A dilute three-dimensional Bose gas with two repulsive steps

Spinless bosons fill space, with ħ = mass = 1 and a pair potential v(r) that is 16 up to r = 0.8, 1 up to r = 1 and 0 beyond. We bound the ground-state energy per particle, e, in the thermodynamic limit, at the densities n = 0.00002, n = 10⁻⁸, n = 2×10⁻⁹ and n = 5×10⁻¹⁶.

Bounds on e are rounded outwards (lower ones down, upper ones up), and the gaps between them come from the printed numbers. Each k² is rounded down.

Solve ∇²f = vf outwards, with sinh(κr)/r and cosh(κr)/r, κ = √v: κ = 4 gives f′/f = 2.763 at r = 0.8 and κ = 1 gives f′/f = 1.3495 at r = 1. Matching 1 − a/r gives the scattering length a = 1.3495/2.3495 = 0.5744. Energies marked * are in units of the dilute limit, 2πna. The mean field would give e* ≤ 5.038.

Dyson's lemma. If −∇²f + vf = k²f has f > 0 and f′ ≥ 0 up to R, then integrating along rays in the other particles' Voronoi cells gives H ≥ k²X/2, where X counts the particles with a neighbour within R. The others form a packing, so their share is at most √2/(nR³) (Hales), and e ≥ k²(1 − share)/2.

From above, take such an f with f′(b) just above 0, scaled to 1 from b on. Its product over pairs has e = (n/2)∫g(v − ½∇²ln f) (Jackson–Feenberg). The bracket is nonnegative, and as f ≤ 1 the pair distribution obeys g ≤ f²/(1 − h)², with h = n∫(1 − f²). So e ≤ e₂/(1 − h)², where e₂ = (n/2)∫(f′² + vf²).

Quantity | n = 0.00002 | n = 10⁻⁸ | n = 2×10⁻⁹ | n = 5×10⁻¹⁶
na³ | 3.79×10⁻⁶ | 1.90×10⁻⁹ | 3.79×10⁻¹⁰ | 9.48×10⁻¹⁷
R | 51 | 640 | 1100 | 190000
k² | 0.0000132 | 6.58×10⁻⁹ | 1.29×10⁻⁹ | 2.51×10⁻¹⁶
packed share | 0.5331 | 0.5395 | 0.5313 | 0.412
e* ≥ | 0.0426 | 0.0419 | 0.0418 | 0.0408
b | 20 | 200 | 400 | 60000
h | 0.01172 | 0.000579 | 0.000463 | 2.60×10⁻⁶
e₂* | 1.03551 | 1.0035 | 1.0017 | 1.0000
e* ≤ | 1.0603 | 1.0047 | 1.0027 | 1.0001

Cells (Lieb–Yngvason). In Neumann cells of side ℓ, keep a share η of the kinetic energy, with gap Δ = ηπ²/(2ℓ²), and turn the rest into UX, with U = (1 − η)k²/2. In the constant state |0⟩ of p particles, let q be the chance that a pair is within R, and q₀ ≤ 1 its value without walls. Then ⟨X⟩ ≥ x = p(q/q₀)(1 − (1 − q₀)^(p−1)), and counting pairs gives ⟨X²⟩/⟨X⟩ ≤ w = min(p, p(p − 1)q[2 + (p − 2)(4q₀ + (p − 3)q)]/x). Since X ≥ X|0⟩⟨0|X/⟨X⟩, the cell's energy Eₚ is at least the smaller root of E² − (Δ + Uw)E + ΔUx, and E₁ = 0. If Eₚ ≥ μp − c up to a p at which Eₚ ≥ μp, superadditivity extends that to all p, and e ≥ μ − c/(nℓ³). The tables show a few p, and their x, w and Eₚ* use unrounded inputs.

n = 0.00002: ℓ = 53, R = 18, k² = 0.000313 and η = 0.43 give Δ* = 10.5, U* = 1.24 and q = 0.1084. Take μ* = 0.3547.
p | 2 | 3 | 7 | 10
x | 0.2167 | 0.5969 | 3.046 | 5.288
w | 2.000 | 2.894 | 7.000 | 10.00
Eₚ* | 0.2204 | 0.5732 | 2.350 | 3.548
Eₚ* − μ*p | −0.489 | −0.4909 | −0.1329 | 0.001
The worst of all p ≤ 10 is p = 3, so e* ≥ 0.3547 − 0.4909/2.97754, which certifies 0.189.

n = 10⁻⁸: ℓ = 840, R = 160, k² = 4.23×10⁻⁷ and η = 0.23 give Δ* = 44.6, U* = 4.51 and q = 0.02314. Take μ* = 0.7564.
p | 2 | 3 | 6 | 11 | 16
x | 0.04628 | 0.1368 | 0.6551 | 2.238 | 4.557
w | 2.000 | 2.147 | 2.904 | 5.354 | 9.543
Eₚ* | 0.1742 | 0.5120 | 2.383 | 7.331 | 12.14
Eₚ* − μ*p | −1.3386 | −1.7572 | −2.1554 | −0.9894 | 0.0376
The worst of all p ≤ 16 is p = 6, so e* ≥ 0.7564 − 2.1554/5.92704, which certifies 0.392.

n = 2×10⁻⁹: ℓ = 1500, R = 270, k² = 8.78×10⁻⁸ and η = 0.19 give Δ* = 57.7, U* = 4.93 and q = 0.01978. Take μ* = 0.8631.
p | 2 | 3 | 7 | 13 | 19
x | 0.03956 | 0.1172 | 0.7816 | 2.703 | 5.527
w | 2.000 | 2.124 | 3.065 | 5.994 | 11.06
Eₚ* | 0.1669 | 0.4925 | 3.192 | 9.943 | 16.40
Eₚ* − μ*p | −1.5593 | −2.0968 | −2.8497 | −1.2773 | 0.0011
The worst of all p ≤ 19 is p = 7, so e* ≥ 0.8631 − 2.8497/6.75, which certifies 0.440.

n = 5×10⁻¹⁶: ℓ = 460000, R = 29000, k² = 7.06×10⁻¹⁴ and η = 0.057 give Δ* = 737, U* = 18.4 and q = 0.0009767. Take μ* = 1.557.
p | 2 | 24 | 48 | 113 | 178
x | 0.001953 | 0.5330 | 2.151 | 11.67 | 28.10
w | 2.000 | 2.573 | 4.318 | 15.25 | 35.95
Eₚ* | 0.03432 | 9.348 | 37.54 | 192.0 | 371.2
Eₚ* − μ*p | −3.07968 | −28.02 | −37.196 | 16.059 | 94.054
The worst of all p ≤ 178 is p = 48, so e* ≥ 1.557 − 37.196/48.668, which certifies 0.792.

Result | n = 0.00002 | n = 10⁻⁸ | n = 2×10⁻⁹ | n = 5×10⁻¹⁶
e* ≥, cells reoptimized for Temple's Ux(Δ − Uw)/(Δ − Ux) | 0.166 | 0.346 | 0.414 | 0.790
best gap/upper bound | 82% | 61% | 56% | 21%